Weighted clusters for the transverse-field Ising ferromagnet on the doubly decorated honeycomb lattice, J = (−1, −0.5), h = 0.8

Spins 1/2 with Pauli matrices X, Y, Z sit on the infinite honeycomb lattice with two extra sites in a row on every bond. Its 2D cell has eight sites (A1, A2, B1 to B6), and B6(−1,0) is B6 shifted by (−1,0) cells. Each cell's nine bonds form two symmetry classes:
class 1, J₁ = −1: A1–B1, A1–B2, A1–B3, A2–B4, A2–B5, A2–B6 (making three-arm stars)
class 2, J₂ = −0.5: B1–B4, B2–B6(−1,0), B3–B5(0,−1) (making dimers)
H = Σ J ZᵢZⱼ − h Σ Xᵢ counts each bond once, with h = 0.8. Bound the ground-state energy per site, e.

Bounds are rounded outwards (lower ones down, upper ones up). Unless stated otherwise, gaps and percentages come from the printed numbers.

Let z₁, z₂ be the means of ⟨ZZ⟩ over each class and x(A), x(B) those of ⟨X⟩ over each letter's sites. Then e = −0.75 z₁ − 0.1875 z₂ − 0.2 x(A) − 0.6 x(B). A site's X term anticommutes with its half of its bonds, of norm 1.5 at an A site and 0.75 at a B site. Their squares add, so e ≥ −(1/4)√(0.8² + 1.5²) − (3/4)√(0.8² + 0.75²) ≥ −1.2475.

Any state bounds e from above. These repeat a unit along the given cell vectors, perhaps with commuting or disjoint gates on top, so that interval arithmetic can evaluate them on the infinite lattice.
optimized unit | repeated by | e ≤
eight unentangled spins | (1,0) (0,1) | −1.1202
eight spins with 9 commuting gates exp(−iθSᶻSᶻ), one a bond, in local axes | (1,0) (0,1) | −1.1250
one 16-site cluster | (1,0) (1,−2) | −1.1253
one 16-site cluster joined by three 4-site gates | (1,0) (1,−2) | −1.1262

For Anderson's cluster bound, spread one cell's total couplings, −6 for z₁, −1.5 for z₂, −1.6 for x(A) and −4.8 for x(B), over the matching terms in a cluster, to make an operator W. Averaged over its symmetry copies, ⟨W⟩ = 8e in the ground state, so e ≥ λ/8 for its lowest eigenvalue λ. The weights can be tuned, and other terms added with weights that cancel over equivalent places, since neither changes that average. These are five of 23 clusters tried with tuned weights, each the best trade-off of bound and simplicity in its size range:
I, A1 with its three neighbours and one further site: A1, B1, B4, B2, B3
II, A1 with its three neighbours and three further sites: A1, B1, B2, B3, B4, B5(0,−1), B6(−1,0)
III, A1 with its three neighbours and four further sites: A1, B1, B2, B3, B5(0,−1), B6(−1,0), A2(−1,0), A2(0,−1)
IV, A1 with its three neighbours and six further sites: A1, B1, B2, B3, B4, B5(0,−1), B6(−1,0), A2, A2(−1,0), A2(0,−1)
V, a class-2 bond with its two neighbours and eight further sites: B1, B4, A1, A2, B2, B3, B5, B6, B2(1,0), B3(0,1), B5(0,−1), B6(−1,0)

The table has certified lower bounds on e, with the number of free weights in brackets. The gap is from a row's best bound to the best trial state's energy, relative to that energy's magnitude, 1.1262.
cluster | sites | bonds by class | equal weights | tuned weights | added pair terms | added three-site terms | gap | seconds
I | 5 | 3+1 | −1.1554 | −1.1418 (3) | −1.1407 (8) | −1.1407 (17) | 1.3% | 0.1
II | 7 | 3+3 | −1.1934 | −1.1320 (1) | none free | none free | 0.52% | 0.1
III | 8 | 5+2 | −1.1496 | −1.1298 (5) | −1.1290 (21) | −1.1287 (83) | 0.22% | 2
IV | 10 | 6+3 | −1.1477 | −1.1281 (3) | −1.1281 (8) | −1.1281 (22) | 0.17% | 0.9
V | 12 | 6+5 | −1.1749 | −1.1276 (4) | −1.1270 (23) | not run | 0.071% | 3
On V, tuned weights close 97% of the gap from −1.1749 and added pair terms 1.2%.

Number the sites of III from 1 to 8. Each row's terms share its weight evenly.
for | terms | equal weight | mean in a ground state of that W | tuned weight
z₁ | 1–2 | −1.2 | 0.739 | −1.3
z₁ | 1–3, 1–4 | −2.4 | 0.811 | −4
z₁ | 5–8, 6–7 | −2.4 | 0.732 | −0.7
z₂ | 3–6, 4–5 | −1.5 | 0.661 | −1.5
x(A) | 1 | −8/15 | 0.288 | −1.5
x(A) | 7, 8 | −16/15 | 0.613 | −0.1
x(B) | 2 | −0.96 | 0.664 | −0.7
x(B) | 3, 4 | −1.92 | 0.539 | −3
x(B) | 5, 6 | −1.92 | 0.590 | −1.1
Equal weights let x(B) be 0.539 on site 3 but 0.664 on the equivalent site 2. Tuning gives these two terms the weights −1.5 and −0.70, and both means become 0.552 in a mixture of the tuned W's lowest states. With these rounded weights, interval Cholesky factorization proves W ≥ −9.0397, so e ≥ −1.1300. The table's −1.1298 comes from a separate certificate, with the weights tuned to seven decimals.

That optimum still tells apart operators that the lattice makes equivalent. Added terms equalize the sets (a) and (b) in turn, each the best of up to four tried, using three of the 16 further free weights.
set | added terms | mean just before its turn | weight
(a) | Z₂Z₇, Z₂Z₈ | 0.752 | 0.299
(a) | Z₄Z₇, Z₃Z₈ | 0.742 | −0.299
(b) | Y₁Y₂ | −0.113 | 0.218
(b) | Y₁Y₃, Y₁Y₄ | −0.127 | −0.206
(b) | Y₆Y₇, Y₅Y₈ | −0.130 | −0.012
The nine earlier weights are now −0.343, −4.954, −0.703, −1.5, −1.459, −0.141, 0.017, −3.689, −1.128. With this rounding, W ≥ −9.0341, so e ≥ −1.1293, a gain of 0.0007. With unrounded weights, the two steps bring 52% and 48% of the gain. The table's −1.1290 comes from a separate certificate, with all 21 free weights tuned to seven decimals.

The best lower bound is the table's entry for V with added pair terms, whose certificate isn't printed. So −1.1270 ≤ e ≤ −1.1262. Quantum Monte Carlo on 800 sites at temperature 1/10 gives an uncertified −1.1262 ± 0.0002.

Retuning cluster IV, without added terms, at other values of h gives these bounds, beside its uncertified means:
h | e ≥ | z₁ | z₂ | x(A) | x(B)
0.2 | −0.9492 | 0.99 | 0.98 | 0.07 | 0.13
0.4 | −0.9843 | 0.95 | 0.93 | 0.14 | 0.27
0.6 | −1.0432 | 0.89 | 0.85 | 0.23 | 0.40
1 | −1.2447 | 0.64 | 0.50 | 0.55 | 0.71
1.2 | −1.3926 | 0.50 | 0.33 | 0.71 | 0.83
1.6 | −1.7377 | 0.34 | 0.19 | 0.85 | 0.92
Used as a trial state at another h, the original ground state has energy e + (−0.25 x(A) − 0.75 x(B))(h − 0.8), which can't be below that row's bound. Since e ≤ −1.1262, h = 1 gives 0.25 x(A) + 0.75 x(B) ≤ (−1.2447 + 1.1262)/(−0.2) ≤ 0.593 and h = 0.6 gives 0.25 x(A) + 0.75 x(B) ≥ (−1.0432 + 1.1262)/0.2 ≥ 0.415.